Critical couplings of the well e^(−r)/r^(3/2) in two dimensions, from Birman–Schwinger traces

In the continuum in two dimensions, H = −∇² − g v(r) (ħ = 1, mass ½), with v(r) = e^(−r)/r^(3/2). Bound states with |m| = 1 appear at couplings g₁ < g₂ < …. Bound the first two from the sums Tₙ = Σⱼ gⱼ⁻ⁿ, then repeat for |m| = 2 and for |m| = 3.

Bounds are rounded outwards (lower ones down, upper ones up). Percentages come from the printed numbers.

At zero energy the radial function is r f, with f″ + 3f′/r = −g v f and f(0) = 1. It decays when the Jost function D(g) = f(∞) vanishes. Expanding f = Σ(−g)ⁿfₙ gives f₀ = 1 and fₙ₊₁(r) = ∫₀^r s v(s) [1 − (s/r)²] fₙ(s) ds/2, and these nested integrals were enclosed with piecewise Taylor polynomials in 0.8 s. With D = Σ(−g)ⁿdₙ:

d₁ = ∫ r v dr/2 = √π/2 ≈ 0.8862269
d₂ ≈ 0.3333333, d₃ ≈ 0.07245754, d₄ ≈ 0.01041183, d₅ ≈ 0.001069139, d₆ ≈ 0.00008261777

Decimals are shown rounded, and later steps use unrounded values. D is the determinant Π(1 − g/gⱼ) of a positive kernel, so T₁ = d₁, T₂ = d₁T₁ − 2d₂, and so on by Newton's identities:

T₂ ≈ 0.7853982 − 0.6666667 ≈ 0.1187315
T₃ ≈ 0.10522305 − 0.29540898 + 0.21737262 ≈ 0.02718669
T₄ ≈ 0.024093577 − 0.039577166 + 0.064213822 − 0.041647300 ≈ 0.007082933
T₅ ≈ 0.001936305, T₆ ≈ 0.0005404903

Positivity means Tₙ^(−1/n) < g₁ < Tₙ₋₁/Tₙ. By Bonferroni's inequalities, the first zero of D cut off at order n is a lower bound for odd n and an upper one for even n. A validated node count gives 3.5148 < g₁ < 3.5149, and brackets give each printed bound's relative error, from the middle of that interval.

n | Tₙ^(−1/n) | Tₙ₋₁/Tₙ | zero at order n
1 | 1.12 (68%) | none | 1.12 (68%)
2 | 2.90 (17%) | 7.47 (113%) | none
3 | 3.32 (5.5%) | 4.37 (24%) | 1.95 (45%)
4 | 3.447 (1.9%) | 3.84 (9.3%) | none
5 | 3.488 (0.76%) | 3.66 (4.1%) | 2.78 (21%)
6 | 3.503 (0.34%) | 3.583 (1.9%) | none

Four traces also define a 2×2 Ritz problem, (T₁ − gT₂)(T₃ − gT₄) = (T₂ − gT₃)², or g² − 29.93751g + 98.14725 = 0. Its roots G₁ ≈ 3.7475 and G₂ ≈ 26.190 give g₁ ≤ 3.75, 1.4 times closer than T₃/T₄, and g₂ ≤ 26.2. Taking G₂⁻⁴ ≈ 2.13×10⁻⁶ out of T₄ raises that trace's bound from 3.44704 to g₁ ≥ 3.44730, which removes 0.38% of its error. Taking G₁⁻³ ≈ 0.019001 out of T₃ gives g₂ ≥ 4.96, which is 28% below the node count's g₂ ≈ 6.8643.

For |m| = 2, the kernel is [1 − (s/r)⁴]/4:
d₁ = ∫ r v dr/4 = √π/4 ≈ 0.4431135
d₂ ≈ 0.09047619, d₃ ≈ 0.01140699, d₄ ≈ 0.001003606
T₂ ≈ 0.19634954 − 0.18095238 ≈ 0.01539716
T₃ ≈ 0.00682268884 − 0.04009121806 + 0.03422095803 ≈ 0.0009524288
T₄ ≈ 0.00042203403 − 0.00139307637 + 0.00505458907 − 0.00401442557 ≈ 0.00006912116
Then g² − 101.5840g + 1176.983 = 0, so 10.96 ≤ g₁ ≤ 13.4 and, from T₄, 12.7 ≤ g₂ ≤ 88.3.

For |m| = 3, the kernel is [1 − (s/r)⁶]/6:
d₁ = ∫ r v dr/6 = √π/6 ≈ 0.2954090
d₂ ≈ 0.04133397, d₃ ≈ 0.003660228, d₄ ≈ 0.0002312363
T₂ ≈ 0.0872664626 − 0.0826679493 ≈ 0.004598513
T₃ ≈ 0.0013584421 − 0.0122104271 + 0.0109806852 ≈ 0.0001287002
T₄ ≈ 0.0000380191808 − 0.0001900748308 + 0.0010812643164 − 0.0009249453126 ≈ 4.263354×10⁻⁶
Then g² − 219.5083g + 5547.801 = 0, so 22.0 ≤ g₁ ≤ 29.2 and, from T₄, 24.2 ≤ g₂ ≤ 191.

In these two cases node counts give g₁ ≈ 11.686 and 24.514, and g₂ ≈ 17.388 and 32.557, so g₂/g₁ goes from 1.95 to 1.49 and 1.33. Bargmann's 1/T₁ now falls short of g₁ by 81% and 86%, and T₂^(−1/2) by 31% and 40%. These intervals don't order the second |m| = 1 level and the first |m| = 3 level, which the node count puts at g ≈ 6.8643 and 24.514.